Two-sided bounds for a Dirac particle in the sech well

In the continuum in two dimensions (ħ = c = 1, unit mass), the radial Dirac equations are G′ + κG/r = (1 + E − V)F and F′ − κF/r = (1 − E + V)G, with V = −0.4 sech(0.1r). Bound the lowest level above −1 for κ = −1/2, κ = −3/2 and κ = 1/2. Errors are relative to the binding energy 1 − E.

Bounds are rounded outwards (lower ones down, upper ones up). Errors come from the printed numbers.

Eliminating F shows that Q = ∫[(G′ + κG/r)²/(1 + E − V) + (1 − E + V)G²] dr vanishes on an eigenfunction. Its denominator is positive for E > −1, as V ≤ 0. Completing the square with any guess y(r) for −F/G gives Q ≥ ∫(1 + y²)(L − E)G² dr, where L = V + (1 − y² + y′ − 2κy/r)/(1 + y²). So E ≥ inf L. Since Q falls as E rises, any G with Q < 0 at a trial energy under 1 puts a level below it (Talman's minimax). Averages are taken in G². From a simple start, and with coefficients from convex optimization, each step adds the term that does best and can be rounded and proved in interval arithmetic, with near ties going to the shorter formula. A few of the others, picked by rank, are compared with it, using unrounded and uncertified optima. The tables give L at a few radii, the lower bound's error, and the time to round and prove it. Errors are measured from the middle of a validated node count's interval.

Take κ = −1/2.
1. With y = 0.09, L = V + (0.9919 + 0.09/r)/1.0081 ≥ 0.63, tightest at r ≈ 2.9.
2. Adding r/√(100 + r²) removes 91% of the error. That gain would be 95% as large with e^(−0.1r) and 30% with r e^(−0.5r). The constant drops out. With y = 0.3r/√(100 + r²), y′ + y/r = 0.3(200 + r²)/(100 + r²)^(3/2) and L ≥ 0.6567, tightest at r ≈ 4.0.
3. Adding r/(100 + r²) removes 73% of the error. That gain would be 88% as large with r/√(25 + r²) and under 1% with a constant. With y = 0.453r/√(100 + r²) − 1.57r/(100 + r²), y′ + y/r = 0.453(200 + r²)/(100 + r²)^(3/2) − 314/(100 + r²)² and L ≥ 0.65856, tightest at r ≈ 4.0.
4. Adding r/√(25 + r²) removes 47% of the error. That gain would be 88% as large with r/(25 + r²) and 2.6% with r/(0.25 + r²). With y = 0.467r/√(100 + r²) − 1.45r/(100 + r²) − 0.0138r/√(25 + r²), y′ + y/r = 0.467(200 + r²)/(100 + r²)^(3/2) − 290/(100 + r²)² − 0.0138(50 + r²)/(25 + r²)^(3/2) and L ≥ 0.65888, tightest at r ≈ 0 and 4.9.
A node count gives 0.65923485 < E < 0.65923486.
step | L(0.4) | L(1.7) | L(3.5) | L(5.8) | L(9) | error | time
1 | 0.807 | 0.642 | 0.633 | 0.658 | 0.715 | 8.6% | 10 ms
2 | 0.6599 | 0.6588 | 0.6569 | 0.6590 | 0.6767 | 0.74% | 50 ms
3 | 0.65919 | 0.65899 | 0.65860 | 0.65925 | 0.66516 | 0.20% | 0.1 s
4 | 0.65889 | 0.65904 | 0.65903 | 0.65901 | 0.66308 | 0.10% | 0.2 s
G = √r e^(−0.25r) has ⟨V⟩ ≈ −0.362335 and ⟨0.25²/(1.6685 − V)⟩ ≈ 0.030791, whose sum is below −0.3315, so E ≤ 0.6685 (2.7%). G = √r e^(−0.748√(r² + 144)) has ⟨V⟩ ≈ −0.368829731 and ⟨(0.748r/√(144 + r²))²/(1.65924 − V)⟩ ≈ 0.028068986, whose sum is below −0.34076, so E ≤ 0.65924 (0.0015%). The Schrödinger equation gives about 0.6592556, rest mass included, which these bounds exclude even without the node count.

Take κ = −3/2.
1. With y = 0.14, L = V + (0.9804 + 0.42/r)/1.0196 ≥ 0.689, tightest at r ≈ 5.0.
2. Adding r/(400 + r²) removes 94% of the error. That gain would be 89% as large with r/√(100 + r²). The constant drops out. With y = 11.5r/(400 + r²), y′ + 3y/r = 23(800 + r²)/(400 + r²)² and L ≥ 0.7123, tightest at r ≈ 5.7.
3. Adding r/√(400 + r²) removes 99% of the error. That gain would be 69% as large with r/(100 + r²). With y = 3.97r/(400 + r²) + 0.37035r/√(400 + r²), y′ + 3y/r = 7.94(800 + r²)/(400 + r²)² + 0.37035(1600 + 3r²)/(400 + r²)^(3/2) and L ≥ 0.71377, tightest at r ≈ 0 and 7.3.
A node count gives 0.71378857 < E < 0.71378858.
step | L(2) | L(3.5) | L(5.6) | L(8.1) | L(10) | error | time
1 | 0.775 | 0.703 | 0.691 | 0.715 | 0.744 | 8.7% | 20 ms
2 | 0.7143 | 0.7133 | 0.7124 | 0.7142 | 0.7189 | 0.52% | 40 ms
3 | 0.713777 | 0.713785 | 0.713779 | 0.713774 | 0.713842 | 0.0065% | 0.1 s
G = r^(3/2) e^(−0.33r) has ⟨V⟩ ≈ −0.331719 and ⟨0.33²/(1.7214 − V)⟩ ≈ 0.053077, whose sum is below −0.2786, so E ≤ 0.7214 (2.7%). G = r^(3/2) e^(−0.743√(r² + 144)) has ⟨V⟩ ≈ −0.338399098 and ⟨(0.743r/√(144 + r²))²/(1.713797 − V)⟩ ≈ 0.052195617, whose sum is below −0.286203, so E ≤ 0.713797 (0.0029%).

Take κ = 1/2.
1. With y = −0.95/r + 0.14, y′ − y/r = 1.9/r² − 0.14/r and L ≥ 0.688, tightest at r ≈ 5.1.
2. Adding r/(400 + r²) removes 97% of the error. That gain would be 99% as large with e^(−0.1r). With y = −0.92/r − 0.015 + 12.07r/(400 + r²), y′ − y/r = 1.84/r² + 0.015/r − 24.14r²/(400 + r²)² and L ≥ 0.71156, tightest at r ≈ 2.6 and 6.6.
3. Adding r/√(400 + r²) removes 99% of the error. That gain would be 68% as large with e^(−0.05r). With y = −0.9468/r + 0.00007 + 3.35r/(400 + r²) + 0.38494r/√(400 + r²), y′ − y/r = 1.8936/r² − 0.00007/r − 6.7r²/(400 + r²)² − 0.38494r²/(400 + r²)^(3/2) and L ≥ 0.7123708, tightest at r ≈ 3.6 and 8.0.
A node count gives 0.71237831 < E < 0.71237832.
step | L(1) | L(3.4) | L(5.5) | L(8) | L(10) | error | time
1 | 0.872 | 0.705 | 0.689 | 0.712 | 0.742 | 8.5% | 70 ms
2 | 0.72139 | 0.71179 | 0.71171 | 0.71210 | 0.71535 | 0.28% | 0.1 s
3 | 0.7124382 | 0.7123710 | 0.7123750 | 0.7123711 | 0.7123934 | 0.0026% | 0.3 s
G = r^(3/2) e^(−0.33r) has ⟨V⟩ ≈ −0.331719 and ⟨(2/r − 0.33)²/(1.72 − V)⟩ ≈ 0.051712, whose sum is below −0.28, so E ≤ 0.72 (2.6%). G = r^(3/2) e^(−0.745√(r² + 144)) has ⟨V⟩ ≈ −0.338554811 and ⟨(2/r − 0.745r/√(144 + r²))²/(1.712387 − V)⟩ ≈ 0.050941010, whose sum is below −0.287613, so E ≤ 0.712387 (0.0030%).

Without the node counts, the best bounds above put E(−3/2) − E(−1/2) between 0.05453 and 0.05492, and E(1/2) − E(−3/2) between −0.001427 and −0.001383, which fixes the sign of this spin–orbit splitting.